Error bounds on the occupation of 12a₁ in H₂CBr

H₂CBr is planar (yz), with C–Br in that order along the twofold axis z. It has C–H = 1.09 Å, C–Br = 1.86 Å and ∠HCBr = 118°. Ĥ is the Coulomb Hamiltonian of 11 electrons (32 more are frozen) in 9 orbitals: 10a₁² 4b₂² 11a₁² 4b₁² 5b₂² 5b₁¹ of Hartree–Fock (ROHF) in cc-pVDZ, and the 3 virtual combinations closest to the STO-3G space. Its rounded integrals define a finite-basis problem, not the continuum one. Energies are in mEh, with totals counted from E(ROHF) = −2611.362 Eh. The spin-averaged Fock levels are 10a₁ −856 (42% on C), 4b₂ −628 (52% on C), 11a₁ −535 (56% on Br), 4b₁ −444 (94% on Br), 5b₂ −412 (93% on Br), 5b₁ −123 (94% on C), 12a₁ 310 (52% on C), 13a₁ 584 (52% on H) and 6b₂ 668 (53% on H). Percentages are uncertified weights of orbitals on sets of like atoms and, below, of vectors in excitations i → a of the ROHF determinant (only the largest are listed).

ψ is the lowest of 1496 ²B₁ states (in C₂v), and A is the occupation of 12a₁, the number of electrons in that orbital. Operators are projected on these states. Enclose ⟨A⟩ in ψ from the means E, a and standard deviations σ, Δ of Ĥ, A in trial states φ: configuration interaction truncated by excitation rank. A sharp floor under the second level may be used. Bounds are rounded outwards. Widths are taken from the printed bounds; other table entries, intermediate steps and diagnostics use unrounded values.

As an exception, ratios quoted in the text come from the printed numbers. Bounds on sin θ are rounded up, and the worst-case cos θ down.

The one-electron matrix of A has the rounded eigenvalues 0 (×8), 1. Filling the unrounded ones from either end with 6 up spins and 5 down spins gives A₋ = 0 ≤ A ≤ A₊ = 2. The determinant is an eigenstate of A, with Δ = 0, and its σ² = 293² is 14% 4b₂² → 6b₂², 12% 10a₁ 4b₂ → 13a₁ 6b₂ and 11% 11a₁² → 12a₁². The second ²B₁ level (88% 4b₁ → 5b₁), rounded down, is β = 206. A verified Cholesky factorization of Ĥ − β plus a rank-one term proves that only ψ lies below it (this step needs the whole matrix, and is not timed below).

Write ψ = φ cos θ + χ sin θ, with χ ⊥ φ. Any admixture of levels above β adds to the spread of φ's energy, so (Temple, Eckart) tan θ ≤ σ/(β − E), which for CISD is 70.37/(206 + 52.9): at worst, sin θ = 0.2623 and cos θ = 0.9649. If B ⪰ 0 has mean b in φ, Cauchy–Schwarz gives ⟨B⟩ ≥ ⟨ψ|B|φ⟩²/b ≥ (b cos θ − Δ sin θ)²/b for a positive bracket (Weinhold). Here a = 0.025 and Δ = 0.2004. For B = A the bracket is 0.025×0.9649 − 0.2004×0.2623 = −0.028, which adds nothing to A₋. For B = 2 − A the bracket is 1.975×0.9649 − 0.2004×0.2623 = 1.853, so ⟨A⟩ ≤ 2 − 1.853²/1.975 ≈ 0.27.

The same steps for each trial state, with the milliseconds taken to find it, give:
φ | dimension | ms | E | σ | a | Δ | sin θ ≤ | lower | upper
ROHF | 1 | <0.1 | 0.0 | 293 | 0.000 | 0 | 0.818 | A₋ | 1.34
CIS | 14 | 0.2 | −4.2 | 288 | 0.003 | 0.0507 | 0.809 | A₋ | 1.36
CISD | 118 | 2 | −52.9 | 70.4 | 0.025 | 0.200 | 0.263 | A₋ | 0.27
CISDT | 458 | 14 | −53.7 | 56.0 | 0.027 | 0.207 | 0.211 | A₋ | 0.20
CISDTQ | 995 | 95 | −54.7 | 10.4 | 0.029 | 0.212 | 0.0400 | 0.014 | 0.049
CISDTQ5 | 1376 | 260 | −54.7 | 4.49 | 0.029 | 0.212 | 0.0173 | 0.021 | 0.037
CISDTQ56 | 1488 | 310 | −54.7 | 0.750 | 0.0287 | 0.212 | 0.00288 | 0.0275 | 0.0300

The width at CISDTQ56 is 8.7% of 0.0287, the distance from ROHF's 0 to the uncertified true 0.0287.

Diagonalization (uncertified) gives E₀ = −54.70 and ⟨A⟩ = 0.02874, and locates the slack. For some of the trial states, the table compares the bound on sin θ that an exact E₀ would allow with the true value, and then shows what the error χ is made of and how much it changes ⟨A⟩:
φ | E − E₀ | Eckart's √((E − E₀)/(β − E₀)) | true sin θ | χ | cosine of χ and (A − a)φ | linear term, sin 2θ ⟨χ, Aφ⟩ | ⟨A⟩ − a
CISD | 1.8 | 0.084 | 0.028 | 51% triples | 0.20 | 0.0022 | 0.0033
CISDT | 0.98 | 0.062 | 0.018 | 92% quadruples | 0.14 | 0.0010 | 0.0015
CISDTQ | 0.026 | 0.011 | 0.0026 | 83% 5-fold excitations | 0.056 | 6.2×10⁻⁵ | 7.3×10⁻⁵
CISDTQ5 | 0.0041 | 0.0040 | 0.00093 | 96% 6-fold excitations | 0.019 | 7.3×10⁻⁶ | 8.8×10⁻⁶
CISDTQ56 | 0.00010 | 0.00063 | 0.00014 | 99% 7-fold excitations | 0.0050 | 2.9×10⁻⁷ | 3.2×10⁻⁷

At CISDT, the bound on sin θ is 12 times the truth: it allows for an error only 261 above E₀, while the root-mean-square excitation is 3050. For CISDT, (A − a)φ is 89% doubles and χ mainly quadruples, and taking the two as parallel overstates the linear term 7.1-fold.

With CISDTQ56's sin θ ≤ 0.00288, other observables are bounded too:
observable | range | ROHF | a | Δ | lower | upper
dipole moment μ_z, Σqz over all charges q, about the centre of nuclear charge (in D) | [−18, 55.7] | −1.401 | −0.949 | 6.03 | −0.985 | −0.914
spatial extent, Σr² over the 11 active electrons, about the centre of nuclear charge (in a₀²) | [75, 159.7] | 106.33 | 106.63 | 9.90 | 106.57 | 106.69

Varying C–Br, with new orbitals, CISDTQ56 gives:
C–Br | β − E | σ | sin θ ≤ | range | a | Δ | lower | upper
1.60 Å | 289 | 0.670 | 0.00232 | [0, 2] | 0.0170 | 0.153 | 0.0163 | 0.0178
1.86 Å | 261 | 0.750 | 0.00288 | [0, 2] | 0.0287 | 0.212 | 0.0275 | 0.0300
2.20 Å | 224 | 0.710 | 0.00318 | [0, 2] | 0.0667 | 0.334 | 0.0645 | 0.0689
2.50 Å | 180 | 0.587 | 0.00327 | [0, 2] | 0.1336 | 0.466 | 0.1305 | 0.1367
3.00 Å | 104 | 0.203 | 0.00196 | [0, 2] | 0.3322 | 0.670 | 0.3296 | 0.3349

So ⟨A⟩ rises at each step from 1.60 Å to 3.00 Å.